Casimir bounds for a Heisenberg magnet in a field on a star with five arms

Site i has spin sᵢ and spin vector Sᵢ (ħ = 1). Enclose the lowest eigenvalue E₀ of
  (a) H = 4S₁·S₂ + S₁·S₃ + 4S₁·S₄ + 4S₁·S₅ + 4S₁·S₆ − 5Σᵢ Sᵢᶻ, with spin 1 on site 1; 1/2 on sites 2, 3, 4, 5 and 6
  (b) H = S₁·S₂ + S₁·S₃ + S₁·S₄ + S₁·S₅ + S₁·S₆ − (5/2)Σᵢ Sᵢᶻ, with all spins 1/2

(a) Giving each term its own lowest eigenvalue, E₀ ≥ −69/2. Larger blocks can do better, and the addition of angular momenta solves some of them.

If the spins of two groups of sites add up to p ≥ q, the scalar product of their spin vectors is at least −q(p + 1). Two groups of sites whose spins add up to p and q have, at total spin S, a scalar product of at least [S(S+1) − p(p+1) − q(q+1)]/2. When a block's field μ equals one of its allowed values of S, S(S+1)/2 − μS is least there. Allowing single bonds to take shares of the field, write H as the sum of the left sides in
  (3/2)(−S₂ᶻ) ≥ −3/4
  (7/2)(−S₃ᶻ) ≥ −7/4
  5(−S₄ᶻ) ≥ −5/2
  5(−S₅ᶻ) ≥ −5/2
  5(−S₆ᶻ) ≥ −5/2
  (5/3)S₁·S₂ ≥ −(5/3)·(1/2)·2 = −5/3
  (7/3)[S₁·S₂ − (3/2)(S₁ + S₂)ᶻ] ≥ (7/3)[(15/4 − 2 − 3/4)/2 − 9/4] = −49/12
  S₁·S₃ − (3/2)(S₁ + S₃)ᶻ ≥ (15/4 − 2 − 3/4)/2 − 9/4 = −7/4
  4S₁·S₄ ≥ −4·(1/2)·2 = −4
  4S₁·S₅ ≥ −4
  4S₁·S₆ ≥ −4
The shared terms add up: −3/2 − (7/3)·(3/2) = −5 for S₂ᶻ; −7/2 − 1·(3/2) = −5 for S₃ᶻ; 5/3 + 7/3 = 4 for S₁·S₂; −(7/3)·(3/2) − 1·(3/2) = −5 for S₁ᶻ. So E₀ ≥ −59/2 = −29.5.

Allowing stars (a site with some of its neighbours), write H as the sum of the left sides in
  (5/2)(−S₃ᶻ) ≥ −5/4
  (7/4)S₁·(S₂ + S₄ + S₅ + S₆) ≥ −(7/4)·1·3 = −21/4
  (5/4)[S₁·(S₂ + S₄ + S₅ + S₆) − 2(S₁ + S₂ + S₄ + S₅ + S₆)ᶻ] ≥ (5/4)[(6 − 2 − 6)/2 − 4] = −25/4
  S₁·(S₂ + S₃ + S₄ + S₅ + S₆) − (5/2)(S₁ + S₂ + S₃ + S₄ + S₅ + S₆)ᶻ ≥ (35/4 − 2 − 35/4)/2 − 25/4 = −29/4
Here −5/2 − 1·(5/2) = −5 for S₃ᶻ; 7/4 + 5/4 + 1 = 4 for S₁·S₂, S₁·S₄, S₁·S₅, S₁·S₆; −(5/4)·2 − 1·(5/2) = −5 for S₁ᶻ, S₂ᶻ, S₄ᶻ, S₅ᶻ, S₆ᶻ. So E₀ ≥ −20.

For an upper bound, take the state with
  S₂ + S₄ + S₅ + S₆ (spin 2) and S₁ coupled to spin 1 up, with scalar product −3 and ⟨S₁ᶻ⟩ = −1/2, ⟨S₂ᶻ⟩ = ⟨S₄ᶻ⟩ = ⟨S₅ᶻ⟩ = ⟨S₆ᶻ⟩ = 3/8
  S₃ᶻ = 1/2
In a group of sites at its largest spin p, Sᵢ acts as sᵢ/p times the group's spin, and an inner bond gives sᵢsⱼ. The moments follow from a rule: if spins p and q are coupled to total spin S with Sᶻ = S, the first has the mean z component [S(S+1) + p(p+1) − q(q+1)]/(2S + 2). A bond between separate factors of the state gives ⟨Sᵢᶻ⟩⟨Sⱼᶻ⟩. This gives ⟨H⟩ = 4·(−3/4) + (−1/2)·(1/2) + 4·(−3/4) + 4·(−3/4) + 4·(−3/4) − 5·(3/2) = −79/4 = −19.75.

Hence −20 ≤ E₀ ≤ −19.75, a gap of 1.3% of the trial energy's depth below the spectrum's mean (at 0). Numerically (uncertified) E₀ ≈ −19.8197, so the lower bound has 72% of the slack.

(b) Term by term, E₀ ≥ −45/4.

Allowing single bonds to take shares of the field, write H as the sum of the left sides in
  2(−S₂ᶻ) ≥ −1
  (3/2)(−S₃ᶻ) ≥ −3/4
  (3/2)(−S₄ᶻ) ≥ −3/4
  (5/2)(−S₅ᶻ) ≥ −5/4
  (5/2)(−S₆ᶻ) ≥ −5/4
  (1/2)S₁·S₂ ≥ −(1/2)·(1/2)·(3/2) = −3/8
  (1/2)[S₁·S₂ − (S₁ + S₂)ᶻ] ≥ (1/2)[(2 − 2·(3/4))/2 − 1] = −3/8
  S₁·S₃ − (S₁ + S₃)ᶻ ≥ (2 − 2·(3/4))/2 − 1 = −3/4
  S₁·S₄ − (S₁ + S₄)ᶻ ≥ −3/4
  S₁·S₅ ≥ −(1/2)·(3/2) = −3/4
  S₁·S₆ ≥ −3/4
Here −2 − 1/2 = −5/2 for S₂ᶻ; −3/2 − 1 = −5/2 for S₃ᶻ, S₄ᶻ; 1/2 + 1/2 = 1 for S₁·S₂; −1/2 − 1 − 1 = −5/2 for S₁ᶻ. So E₀ ≥ −35/4 = −8.75.

Allowing stars, write H as the sum of the left sides in
  (1/6)S₁·(S₂ + S₃ + S₄ + S₅ + S₆) ≥ −(1/6)·(1/2)·(7/2) = −7/24
  (5/6)[S₁·(S₂ + S₃ + S₄ + S₅ + S₆) − 3(S₁ + S₂ + S₃ + S₄ + S₅ + S₆)ᶻ] ≥ (5/6)[(12 − 3/4 − 35/4)/2 − 9] = −155/24
Here 1/6 + 5/6 = 1 for S₁·S₂, S₁·S₃, S₁·S₄, S₁·S₅, S₁·S₆; −(5/6)·3 = −5/2 for S₁ᶻ, S₂ᶻ, S₃ᶻ, S₄ᶻ, S₅ᶻ, S₆ᶻ. So E₀ ≥ −27/4 = −6.75.

For an upper bound, take the state with
  S₂ + S₃ + S₄ + S₅ + S₆ (spin 5/2) and S₁ coupled to spin 2 up, with scalar product −7/4 and ⟨S₁ᶻ⟩ = −1/3, ⟨S₂ᶻ⟩ = ⟨S₃ᶻ⟩ = ⟨S₄ᶻ⟩ = ⟨S₅ᶻ⟩ = ⟨S₆ᶻ⟩ = 7/15
This gives ⟨H⟩ = −7/20 − 7/20 − 7/20 − 7/20 − 7/20 − (5/2)·2 = −27/4 = −6.75. The bounds meet, so E₀ = −27/4 = −6.75.